A two-dimensional donor at the focus of a hard half ellipse

Let r₁ and r₂ be the distances from z = −1 and z = 1 on the axis. An electron is kept to r₁ + r₂ < 10 and z > 0, with ψ = 0 on the boundary and H = −½∇² − 1/r₂, in effective atomic units. Enclose E, the lowest level that is odd in y, in the continuum (y, z) plane.

Bounds are rounded outwards (lower ones down, upper ones up), as are the least and greatest ratios before they are added. Gaps come from the printed numbers.

Removing the wall gives E ≥ −2/9. The disc of radius 1 about the nucleus fits inside, so a local-energy bound in it gives E ≤ 5.243. The disc of radius 5 contains the cavity, so a local-energy bound in it gives E ≥ −0.1773.

With ξ, η = (r₁ ± r₂)/2 and ψ = y f(ξ)g(η), 2r₁r₂(H − ε)ψ/ψ = α(ξ) + β(η), where
  αf = (1 − ξ²)f″ − 3ξf′ − (2εξ² + 2ξ)f,
  βg = (η² − 1)g″ + 3ηg′ + (2εη² − 2η)g.
For positive f and g that vanish at the wall, min α + min β ≥ 0 proves E ≥ ε, and max α + max β ≤ 0 proves E ≤ ε, since (H − ε)ψ/ψ then has one sign (Barta). Put ξ = 1 + 4t in f and η = 1 − t in g, with derivatives in t from now on. When a quotient's numerator and denominator are expanded in t^j(1 − t)^(n − j), it is a weighted mean of the ratios of their coefficients.

At ε = 0:
  αf = −(½t + t²)f″ − (0.75 + 3t)f′ − (2 + 8t)f, and a finite α needs f″(1) = −(5/2)f′(1),
  f = (1 − t)(19 − 8t − 9t² + 8t³ − 2t⁴) = 19 − 27t − t² + 17t³ − 10t⁴ + 2t⁵,
  α = (−17.75 − 32.25t + 104.5t² − 86.5t³ + 10t⁴ + 16t⁵)/(19 − 8t − 9t² + 8t³ − 2t⁴),
  with ratios −17.75/19 ≈ −0.934, −121/87 ≈ −1.391, −202/149 ≈ −1.356, −144/123 ≈ −1.171, −67.25/50 ≈ −1.345, −6/8 ≈ −0.750.
  βg = −(2t − t²)g″ − (3 − 3t)g′ − (2 − 2t)g, and a finite β needs g″(1) = 0,
  g = (1 − t)(8 − 2t + t²) = 8 − 10t + 3t² − t³,
  β = (14 − 10t + 9t² + 2t³)/(8 − 2t + t²),
  with ratios 14/8 ≈ 1.750, 32/22 ≈ 1.455, 31/21 ≈ 1.476, 15/7 ≈ 2.143.
Since −1.40 + 1.45 > 0, E ≥ 0.

At ε = 0.06:
  αf = −(½t + t²)f″ − (0.75 + 3t)f′ − (2.12 + 8.96t + 1.92t²)f,
  f = (1 − t)(7 + 4t − 14t² + 9t³ − 2t⁴) = 7 − 3t − 18t² + 23t³ − 11t⁴ + 2t⁵,
  α = (−12.59 − 14.95t + 59.9t² − 67.82t³ + 20.48t⁴ + 0.64t⁵ + 3.84t⁶)/(7 + 4t − 14t² + 9t³ − 2t⁴),
  with ratios −12.59/7 ≈ −1.7986, −90.49/46 ≈ −1.9672, −203.7/111 ≈ −1.8351, −229.52/133 ≈ −1.7257, −161.93/86 ≈ −1.8829, −72.55/29 ≈ −2.5017, −10.5/4 ≈ −2.6250.
  βg = −(2t − t²)g″ − (3 − 3t)g′ − (1.88 − 1.76t − 0.12t²)g,
  g = (1 − t)(36 − 6t + 3t³ − 2t⁴ + t⁵) = 36 − 42t + 6t² + 3t³ − 5t⁴ + 3t⁵ − t⁶,
  β = (58.32 + 14.64t − 81.24t² + 143.64t³ − 125.96t⁴ + 42.96t⁵ + 1.52t⁶ + 0.12t⁷)/(36 − 6t + 3t³ − 2t⁴ + t⁵),
  with ratios 58.32/36 ≈ 1.6200, 422.88/246 ≈ 1.7190, 1231.32/720 ≈ 1.7102, 1998.24/1173 ≈ 1.7035, 1970.2/1150 ≈ 1.7132, 1158.84/679 ≈ 1.7067, 374/224 ≈ 1.6696, 54/32 ≈ 1.6875.
Since −1.725 + 1.720 < 0, E ≤ 0.06.

Polynomials fitted to flatten α and β do better, and are checked exactly. Numerical solutions guide the fits and each ε. The ranges are taken at ε ≈ E, and gaps are relative to the rise 0.264 above the free level. Degrees 2 and 3 gave no enclosure.
degree | range of α | range of β | lower | upper | relative gap | seconds
4 | 0.57 | 0.14 | 0.014 | 0.084 | 0.27 | 0.1
6 | 0.028 | 0.0060 | 0.0399 | 0.0433 | 0.013 | 0.1
8 | 0.0023 | 2.5e-4 | 0.04140 | 0.04166 | 9.8e-4 | 0.1
11 | 5.4e-5 | 1.9e-6 | 0.0415248 | 0.0415304 | 2.1e-5 | 0.2
15 | 3.7e-7 | 2.4e-9 | 0.041527530 | 0.041527567 | 1.4e-7 | 0.3
α and β approach the separation constants −1.672 and 1.672 (uncertified).

Varying the wall's ξ:
wall's ξ | lower | upper
3.8 | 0.25945 | 0.25946
5 | 0.04152 | 0.04153
6.6 | −0.05771 | −0.05770
8.2 | −0.09254 | −0.09253